The anatomy of a DQG certificate for BeCl⁺ at 3.5 Å, (6e, 7o)

The bond is stretched from 1.76 to 3.5 Å. H is the Coulomb Hamiltonian of 6 electrons in the 7 natural orbitals of a ¹A₁ CASSCF/cc-pVDZ solution, with 7 inner orbitals (5 a₁, 1 b₁, 1 b₂) kept full. This finite model is defined by its integrals in double precision, and its lower bounds say nothing about the continuum.

Orbitals (C2v labels; main atomic weights; outer means beyond the valence shells):
1 (b₁), 2 (b₂): Cl 3pπ
3 (a₁): σ; Be 2s 50%, Cl 3p 49%
4 (a₁): σ*; Cl 3p 50%, Be 2s 49%
5 (a₁): outer Cl d
6 (b₂), 7 (b₁): outer Cl dπ

The determinant Φ with occupations |2220000⟩ lies at −473.6268 hartree. E is H's lowest singlet eigenvalue, in millihartree (mEh) from there, and −E will be called the correlation energy. Which spin and symmetry blocks of the D, Q and G conditions carry the lower bound, and which squares hold its slack?

Energy bounds are rounded outwards (lower ones down, upper ones up). The gaps and percentages that follow come from the printed numbers, except the channels' shares in Φ and Ψ, which are rounded to add up to 100%.

⟨H⟩ is linear in the one- and two-electron density matrices (the moments), so its minimum under conditions that every state obeys is a lower bound, here certified in interval arithmetic. The minimizing moments are called the optimum. With annihilators a, occupations n = a†a and their total N, ⟨B†B⟩ ≥ 0 for any linear combination B of monomials aa (D), a†a† (Q) or a†a (G). For aaa (T1) or a†aa (T2), the three-electron terms cancel in ⟨B†B + BB†⟩ ≥ 0. T2′ is ⟨B†B + CC†⟩ ≥ 0, where C is of type a†aa and B adds single annihilators to it. The moments are spin-invariant, and obey the sum rules ⟨X(N − 6)⟩ = ⟨XS_z⟩ = 0 for X = 1 or a†a. So the 6 electrons form 6 singlet and 9 triplet pairs, and the 8 holes 10 and 18. The singlet operators are P(p,q) = (a_p↑a_q↓ + a_q↑a_p↓)/√2, P(p,p) = a_p↑a_p↓ and C(p,q) = (a†_p↑a_q↑ + a†_p↓a_q↓)/√2, and the triplets are represented by R(p,q) = a_p↑a_q↑ and M(p,q) = a†_p↑a_q↓. Each condition thus splits into a singlet and a triplet channel, which are matrices with a row for each operator.

Full CI (142 ¹A₁ functions) gives a state Ψ with the leading weights |2220000⟩ 0.631, |2202000⟩ 0.356, |2020200⟩ 0.0018, |1120011⟩ 0.0015, |2110110⟩ 0.0013, |0220002⟩ 0.0011 and occupations 1.992, 1.986, 1.277, 0.721, 0.009, 0.008, 0.007. Another singlet lies only about 1.6 mEh higher, so an optimum may resemble a mixture of states more than Ψ. Ψ proves E ≤ −143.588 and is numerically exact, so a lower bound's gap to that is its own slack. DQG gives E ≥ −156.68 in 0.2 s, a gap of 13.092 mEh, or 9.1% of the correlation energy.

The multipliers found write H − L = Σ w B†B, with L the bound and w ≥ 0 in mEh, up to the sum rules and the spin average. So in Φ the squares add up to −L = 156.68 mEh. These are the largest, with the leading terms of each normalized B (all such details are uncertified).
block | terms of B that annihilate Φ | its other terms | w | ⟨B†B⟩ in Φ | product
G singlet A₁ | 0.53 C(3,4) − 0.35 C(2,6) + 0.35 C(1,7) + … | 0.40 C(4,3) − 0.31 C(3,3) + 0.16 C(2,2) + 0.16 C(1,1) + … | 332 | 0.16 | 53.1
Q singlet A₁ | 0.68 P†(3,4) − 0.59 P†(3,3) + … | −0.44 P†(4,4) | 123 | 0.19 | 23.4
D singlet A₁ | 0.68 P(3,4) − 0.55 P(4,4) − 0.22 P(3,5) + … | −0.41 P(3,3) + … | 87.5 | 0.17 | 14.9
G singlet A₁ | 0.70 C(1,7) − 0.46 C(2,6) − 0.30 C(3,4) + … | −0.22 C(4,3) + 0.18 C(3,3) − 0.10 C(2,2) − 0.09 C(1,1) + … | 298 | 0.050 | 14.9
That is 68% of the sum.

In Ψ they add up to the gap, and the bound would be exact if every B annihilated Ψ. These are the largest there.
block | terms of B that annihilate Φ | its other terms | w | ⟨B†B⟩ in Ψ | product
G singlet B₁ | 0.62 C(3,7) + 0.56 C(1,5) + 0.53 C(4,7) + … | 0.07 C(5,1) + 0.05 C(7,3) | 388 | 0.0048 | 1.86
G singlet B₂ | 0.86 C(2,5) − 0.37 C(3,6) − 0.34 C(4,6) + … | 0.08 C(5,2) − 0.06 C(6,3) | 934 | 0.0014 | 1.31
D triplet B₁ | 0.62 R(3,7) + 0.56 R(1,5) + 0.55 R(4,7) + … | none above 0.01 | 691 | 0.0015 | 1.04
G singlet A₁ | 0.79 C(2,6) + 0.47 C(1,7) + 0.28 C(3,5) + … | 0.08 C(6,2) + 0.08 C(7,1) + 0.06 C(4,3) − 0.03 C(3,3) + 0.03 C(5,3) + … | 904 | 0.0011 | 0.994
That is 40% of the sum.

Each channel's share of those two sums, over all its squares before rounding, and the bound without it:
channel | rows | in Φ | in Ψ | E ≥ without it | factor on the gap
D singlet | 28 | 18% | 18% | −166.9 | ×1.78
D triplet | 21 | < 1% | 23% | −171.2 | ×2.11
Q singlet | 28 | 19% | 3% | −181.6 | ×2.90
Q triplet | 21 | < 1% | < 1% | −156.69 | ×1.00
G singlet | 49 | 60% | 34% | −224.1 | ×6.15
G triplet | 49 | 3% | 22% | −159.81 | ×1.24

Without the G singlet, the optimum violates G, for example on orbitals 1 [Cl 3pπ], 3 [σ], 4 [σ*] and 7 [outer Cl dπ]. Take B₁ = a†₄↑a₃↑, B₂ = a†₃↓a₄↓ and B₃ = a†₁↑a₇↑.
rounded mean of | Ψ | optimum
B₁†B₁ = n₃↑(1−n₄↑) = n₃↑ − n₃↑n₄↑ | 0.638 | 0.454
B₂†B₂ = (1−n₃↓)n₄↓ = n₄↓ − n₃↓n₄↓ | 0.360 | 0.294
B₃†B₃ = (1−n₁↑)n₇↑ = n₇↑ − n₁↑n₇↑ | 0.003 | 0.014
B₁†B₂ = a†₃↑a₄↑a†₃↓a₄↓ = a†₃↑a†₃↓a₄↓a₄↑ | −0.479 | −0.230
B₁†B₃ = a†₃↑a₄↑a†₁↑a₇↑ = −a†₁↑a†₃↑a₇↑a₄↑ | 0.000 | −0.057
B₂†B₃ = a†₄↓a₃↓a†₁↑a₇↑ = −a†₁↑a†₄↓a₇↑a₃↓ | 0.000 | −0.031
For B = B₁ + B₂ + 3B₃, the last column gives ⟨B†B⟩ = 0.454 + 0.294 + 9×0.014 − 2×0.230 − 6×0.057 − 6×0.031 = −0.114, against 0.067 in Ψ.

Without the Q singlet, the optimum violates Q, for example on orbital 1 [Cl 3pπ]. For B = a†₁↑a†₁↓, B†B = (1−n₁↑)(1−n₁↓) = 1 − n₁↑ − n₁↓ + n₁↑n₁↓ has the mean 0.002 in Ψ, but −0.089 in that optimum.

Without the D triplet, the optimum violates D, for example on orbitals 2 [Cl 3pπ] and 5 [outer Cl d]. For B = a₅↑a₂↑, B†B = n₂↑n₅↑ has the mean 0.001 in Ψ, but −0.007 in that optimum.

Without the D singlet, the optimum violates D, for example on orbitals 3 [σ], 4 [σ*] and 7 [outer Cl dπ]. Take B₁ = a₃↓a₃↑, B₂ = a₄↓a₄↑ and B₃ = a₇↓a₇↑.
rounded mean of | Ψ | optimum
B₁†B₁ = n₃↑n₃↓ | 0.637 | 0.625
B₂†B₂ = n₄↑n₄↓ | 0.360 | 0.377
B₃†B₃ = n₇↑n₇↓ | 0.002 | 0.001
B₁†B₂ = a†₃↑a†₃↓a₄↓a₄↑ | −0.479 | −0.391
B₁†B₃ = a†₃↑a†₃↓a₇↓a₇↑ | −0.002 | −0.042
B₂†B₃ = a†₄↑a†₄↓a₇↓a₇↑ | 0.002 | −0.032
For B = B₁ + B₂ + 3B₃, the last column gives ⟨B†B⟩ = 0.625 + 0.377 + 9×0.001 − 2×0.391 − 6×0.042 − 6×0.032 = −0.215, against 0.057 in Ψ.

Without the G triplet, the optimum violates G, for example on orbitals 2 [Cl 3pπ] and 5 [outer Cl d]. Take B₁ = a†₂↑a₂↓ and B₂ = a†₅↑a₅↓.
rounded mean of | Ψ | optimum
B₁†B₁ = (1−n₂↑)n₂↓ = n₂↓ − n₂↑n₂↓ | 0.0023 | 0.0018
B₂†B₂ = (1−n₅↑)n₅↓ = n₅↓ − n₅↑n₅↓ | 0.0015 | 0.0005
B₁†B₂ = a†₂↓a₂↑a†₅↑a₅↓ = a†₂↓a†₅↑a₅↓a₂↑ | −0.0010 | −0.0037
In the last column the cross term's size exceeds the Cauchy–Schwarz limit √(0.0018×0.0005) = 0.0009. For B = B₁ + B₂, ⟨B†B⟩ = 0.0018 + 0.0005 − 2×0.0037 = −0.0051, against 0.0018 in Ψ.

Dropping a single symmetry block of G gives these lower bounds, and factors on the gap.
symmetry | rows | singlet | triplet
A₁ | 17 | −203.3 (×4.56) | −159.15 (×1.19)
A₂ | 8 | −156.69 (×1.00) | −156.75 (×1.01)
B₁ | 12 | −158.99 (×1.18) | −156.80 (×1.01)
B₂ | 12 | −185.6 (×3.21) | −157.10 (×1.03)

Adding three-index channels to DQG, one at a time:
added | rows | E ≥ | gap closed | seconds
T1 doublet | 112 | −152.62 | 31% | 0.3
T1 quartet | 35 | −156.35 | 2.5% | 0.2
T2′ doublet | 350 | −143.887 | 98% | 1.0
T2′ quartet | 147 | −149.13 | 58% | 0.3
all four | 644 | −143.824 | 98% | 1.4